Anticommutation bounds for Ising bonds with mixed axes on an 11-site fragment of the kagome lattice

With Pauli matrices X, Y, Z on 11 sites, H is the sum of
−3XᵢXⱼ on i–j = 1–2, 1–3, 2–3, 3–6, 4–5, 5–6, 5–8, 6–9
−2ZᵢZⱼ on i–j = 3–5, 4–8, 6–7, 7–9, 8–11, 10–11
Bound its lowest eigenvalue E₀.

Bounds, including those on the stars' eigenvalues, are rounded outwards (lower ones down, upper ones up). Percentages come from the printed bounds.

The 14 terms alone give E₀ ≥ −8×3 − 6×2 = −36. If strings P anticommute in pairs, (Σ cP)² = Σ c². Split H into such groups, and add up their minima:
  −3X₁X₃ − 2Z₃Z₅ ≥ −√13
  −3X₃X₆ − 2Z₆Z₇ ≥ −√13
  −3X₄X₅ − 2Z₄Z₈ ≥ −√13
  −3X₅X₈ − 2Z₈Z₁₁ ≥ −√13
  −3X₆X₉ − 2Z₇Z₉ ≥ −√13
  the 4 terms left, one by one, ≥ −11
So E₀ ≥ −3×3 − 5×√13 − 2 ≥ −29.028.

Halving some terms between two groups does better:
  −3X₁X₂ ≥ −3
  −3X₁X₃ − Z₃Z₅ ≥ −√10
  −3X₂X₃ − Z₃Z₅ ≥ −√10
  −3X₃X₆ − Z₆Z₇ ≥ −√10
  −3X₄X₅ − 2Z₄Z₈ ≥ −√13
  −3X₅X₆ − Z₆Z₇ ≥ −√10
  −3X₅X₈ − 2Z₈Z₁₁ ≥ −√13
  −3X₆X₉ − 2Z₇Z₉ ≥ −√13
  −2Z₁₀Z₁₁ ≥ −2
So E₀ ≥ −3 − 4×√10 − 3×√13 − 2 ≥ −28.466.

Or split H into stars, each with half of each of one site's bonds. Their lowest eigenvalues are at least −3 for {1,2}, −4.61 for {3,5,6}, −1.803 for {4,9}, −2 for {7,11}, −2.501 for {8} and −1 for {10}, so E₀ ≥ −30.937.

From above, take a stabilizer state with X₁X₂ = X₁X₃ = X₃X₆ = X₄X₅ = X₅X₆ = X₅X₈ = X₆X₉ = Z₁₀Z₁₁ = +1. Then X₂X₃ = X₁X₂·X₁X₃ = +1. The other 5 terms average 0, as each anticommutes with one of these (Z₃Z₅ with X₁X₃, Z₄Z₈ with X₄X₅, Z₆Z₇ with X₃X₆, Z₇Z₉ with X₆X₉, Z₈Z₁₁ with X₅X₈). So E₀ ≤ −8×3 − 2 = −26.

A Lanczos vector on 2048 states certifies E₀ ≤ −27.97694. Relative to that upper bound, the groups are 1.7% off, the stars 11% and the stabilizer state 7.1%. A moment bound minimizes ⟨H⟩ requiring only ⟨O†O⟩ ≥ 0, for O in the span of 1 and:
  the 33 single Paulis (35 moments after symmetry): no gain over −36
  the 14 terms, knowing only which anticommute (Lovász): E₀ ≥ −28.466, 1.7% off
  the terms, with their true products (78 moments): E₀ ≥ −28.466, 1.7% off
  + all strings on a site or bond (189 moments): E₀ ≥ −28.058, 0.29% off
  + products of touching terms (287 moments, 0.1 s): E₀ ≥ −27.9771, <0.001% off
  + products of any two terms (728 moments, 0.5 s): E₀ ≥ −27.9770, <0.001% off

Uncertified means of each type of term:
term | Lovász | last relaxation | a ground state
XX | 0.911 | 0.920 | 0.920
ZZ | 0.549 | 0.490 | 0.490